Frustrating spins 1/2 on a 12-site fragment of the triangular lattice

All 12 sites have spin s = 1/2. H = Σ J Sᵢ·Sⱼ over 19 bonds:
J = 1 on 1–4, 2–6, 3–4, 4–5, 4–8, 5–6, 6–7, 6–9, 8–10, 8–11, 9–11, 9–12
J = x on 1–3, 2–7, 5–8, 5–9, 8–9, 10–11, 11–12
As x rises from 0, bound the first point x* at which the ground state's total spin changes.

Bounds are rounded outwards (lower ones down, upper ones up), and the intercepts and slopes of the states' lines are rounded up. Percentages come from the printed bounds.

Write H = A + xB. For x ≤ 0, Lieb–Mattis applies to the sublattices {1,2,3,5,7,8,9} and {4,6,10,11,12}, of spins 7×1/2 = 7/2 and 5×1/2 = 5/2, so S = 1. Let E be the lowest energy with S = 1, and F that of the other 6 sectors. Certified diagonalization (<0.1 s) gives, at x = 0:
S | multiplets | energy ≥ | slope ⟨B⟩ ≤
0 | 132 | −4.478 | 1.478
1 | 297 | −4.674 | 1.439
2 | 275 | −4.498 | 1.239
3 | 154 | −3.688 | 1.377
4 | 54 | −2.282 | 1.521
The 2 sectors left out have energy ≥ 0.219.

Split B into solvable pieces, with S(…) summing spins:
  0.5 S(5,8,9)² ≥ 0.5×(1/2)×(3/2) = 0.375
  S₁₁·S(10,12) ≥ −(1/2)×(1 + 1) = −1
  S₁·S₃ ≥ −(1/2)×(1/2 + 1) = −0.75; likewise S₂·S₇
Subtract the squares' s(s+1) terms, 1.5×0.75 = 1.125. So B ≥ 0.375 − 1 − 2×0.75 − 1.125 = −3.25. By Weyl, F ≥ −4.498 − 3.25x while E's state at x = 0 gives E ≤ −4.673 + 1.439x, so x* ≥ 0.175/4.689 ≥ 0.0373.

E and F are concave, so they lie above their chords and below their states' lines ⟨A⟩ + x⟨B⟩. The spin holds while one of E's lines is under F's chords, and has changed once one of F's lines is under E's chords. A coarse scan first finds the spin changed at x = 1, so start there.
x = 1: E ≥ −4.612 with line −1.549 − 3.062x, and F ≥ −4.762 (S = 0) with line −1.931 − 2.829x.
  −4.673 + 1.439x minus F's chord is −0.175 at 0 and 1.528 at 1, so x* ≥ 1×0.175/1.703 ≥ 0.10.
  −1.931 − 2.829x minus E's chord is 2.743 at 0 and −0.148 at 1, so x* ≤ 1×2.743/2.891 ≤ 0.95.
x = 0.5: E ≥ −4.039 with line −4.55 + 1.024x, and F ≥ −3.993 (S = 2) with line −4.366 + 0.749x.
  [0, 0.5] is safe: at worst, at 0.5, −4.038 < −3.993.
  −4.55 + 1.024x minus F's chord is −0.045 at 0.5 and 1.236 at 1, so x* ≥ 0.5 + 0.5×0.045/1.281 ≥ 0.51.
  −1.931 − 2.829x minus E's chord is 0.6935 at 0.5 and −0.148 at 1, so x* ≤ 0.5 + 0.5×0.6935/0.8415 ≤ 0.92.
x = 0.7: E ≥ −3.972 with line −2.897 − 1.535x, and F ≥ −3.993 (S = 0) with line −2.442 − 2.214x.
  −4.55 + 1.024x minus F's chord is −0.045 at 0.5 and 0.1598 at 0.7, so x* ≥ 0.5 + 0.2×0.045/0.2048 ≥ 0.54.
  −2.442 − 2.214x minus E's chord is 0.49 at 0.5 and −0.0198 at 0.7, so x* ≤ 0.5 + 0.2×0.49/0.5098 ≤ 0.70.
x = 0.6: E ≥ −3.945 with line −4.456 + 0.854x, and F ≥ −3.965 (S = 0) with line −3.917 − 0.077x.
  −4.456 + 0.854x minus F's chord is −0.036 at 0.5 and 0.0214 at 0.6, so x* ≥ 0.5 + 0.1×0.036/0.0574 ≥ 0.562.
  −3.917 − 0.077x minus E's chord is 0.0835 at 0.5 and −0.0182 at 0.6, so x* ≤ 0.5 + 0.1×0.0835/0.1017 ≤ 0.583.
x = 0.57: E ≥ −3.971 with line −4.4908 + 0.9123x, and F ≥ −3.9625 (S = 0) with line −3.9422 − 0.0353x.
  [0.5, 0.57] is safe: at worst, at 0.57, −3.970 < −3.963.
  −4.4908 + 0.9123x minus F's chord is −0.008289 at 0.57 and 0.02158 at 0.6, so x* ≥ 0.57 + 0.03×0.008289/0.029869 ≥ 0.5783.
  −3.9422 − 0.0353x minus E's chord is 0.008679 at 0.57 and −0.01838 at 0.6, so x* ≤ 0.57 + 0.03×0.008679/0.027059 ≤ 0.5797.

So 0.5783 ≤ x* ≤ 0.5797. The width is 0.24% of the lower end, and Weyl's bound reached 6.4% of that end. To first order in x, S = 2 would cross at (−4.498 + 4.674)/(1.439 − 1.239) ≈ 0.880. Classical spins start to cant near 0.333. Further diagonalization finds a ground state with S = 0 at x = 0.581, 1, 1.5, 2, 3, 5 and 10.